10 repelling beads joined by 13 springs

Classical beads a to j move in three dimensions. Each of the springs ab, aj, bc, bj, cd, ce, ch, ef, ei, ej, fg, fh, gh has the energy r²/2, and each of the 45 pairs of beads adds −ln r, r being their distance. Springs can cross. Enclose the lowest energy E₀.

Bounds are rounded outwards (lower ones down, upper ones up), the best c down, and energies in other dimensions up. Gaps come from the printed bounds.

For any w > 0, −ln r ≥ m(w) − wr²/2 with m = (1 + ln w)/2, and equality at w = 1/r². Giving each pair a weight w leaves Σ m(w) plus a quadratic form in the positions, with the matrix Ω = L − L(w), where L is the springs' graph Laplacian and L(w) that of the weights. So Ω ⪰ 0 proves E₀ ≥ Σ m(w).

Equal weights. The degrees are 2, 3, 4, 1, 4, 3, 2, 3, 1, 3, and det(λ − L) = λ(λ − 4)(λ² − 4λ + 2)(λ³ − 8λ² + 18λ − 10)(λ³ − 10λ² + 26λ − 14). Its lowest nonzero root, 0.58579, must cover the eigenvalue 10w of L(w), so w = 0.05857 (rounded down) and E₀ ≥ −41.35.

Paths. There are 13, 16, 15, 1 pairs at graph distances D = 1, 2, 3, 4. Try w = c/D². By Cauchy–Schwarz a pair's r² is at most D times the sum of r² along a shortest path, so it loads each spring there by c/D, shared equally among such paths. The loads, divided by c, are
bc ch ef ej: 1 + 4/2 + 5/3 + (1/2)/4 = 4.7917
ce: 1 + 4/2 + (11/3)/3 = 4.2222
cd ei: 1 + 3/2 + 5/3 = 4.1667
ab aj fg gh: 1 + 1/2 + 2/3 + (1/2)/4 = 2.2917
bj fh: 1 + 1/2 + (5/3)/3 = 2.0556
Loads up to 1 keep Ω ⪰ 0, so c ≈ 0.2087. The unrounded c gives m ≈ −0.2834, −0.9766, −1.3821, −1.6697 and E₀ ≥ −41.72. Testing Ω directly allows c = 0.2921, for −34.15.

Free weights. E is convex in the Gram matrix of the beads, so its minimum in 9 dimensions is easy to find, and its unrounded distances give the best w, here rounded down.
pairs | D | r | w | m
ab aj fg gh | 1 | 1.424 | 0.493 | 0.1464
bc ch ef ej | 1 | 2.332 | 0.183 | −0.3491
bj fh | 1 | 1.174 | 0.724 | 0.3385
cd ei | 1 | 2.011 | 0.247 | −0.1992
ce | 1 | 2.071 | 0.233 | −0.2284
ac ae cg eg | 2 | 3.732 | 0.0717 | −0.8176
bd dh fi ij | 2 | 3.360 | 0.0886 | −0.7118
be cf cj eh | 2 | 2.805 | 0.127 | −0.5318
bh fj | 2 | 4.576 | 0.0477 | −1.0214
ci de | 2 | 4.083 | 0.0599 | −0.9075
ad ai dg gi | 3 | 4.705 | 0.0451 | −1.0494
af ah bg gj | 3 | 5.903 | 0.0286 | −1.2772
bf hj | 3 | 4.725 | 0.0447 | −1.0539
bi df dj hi | 3 | 4.295 | 0.0542 | −0.9575
di | 3 | 6.094 | 0.0269 | −1.3078
ag | 4 | 7.171 | 0.0194 | −1.4712
Ω has the diagonal 0.704, 1.209, 2.697, 0.29, 2.697, 1.209, 0.704, 1.209, 0.29, 1.209, and exact elimination finds only the positive pivots 0.704, 0.844, 2.00, 0.06, 1.99, 0.891, 0.193, 0.002, 0.002. So E₀ ≥ −30.887. Weights of 14 digits (<0.01 s) give −30.853566, and with the best of 150 descents in 3D,
−30.853566 ≤ E₀ ≤ −30.853565.

Relative to the spring energy, which the virial theorem fixes at 22.5, the gap is 47% with equal weights, 48% with paths, 15% with the best c and under 0.0001% with free weights. The relaxed optimum spans 2 dimensions (numerically), with Σx² = 46.7, 22.1 along its principal axes. In a ground state the form ½ Σ Ω_ij x_i·x_j of the 14-digit weights can't exceed their gap, 1×10⁻⁶. Past its lowest 3, the eigenvalues of that Ω exceed 0.043, so the squared distances from a plane sum to at most 5×10⁻⁵. In 1D the best found is −19.515.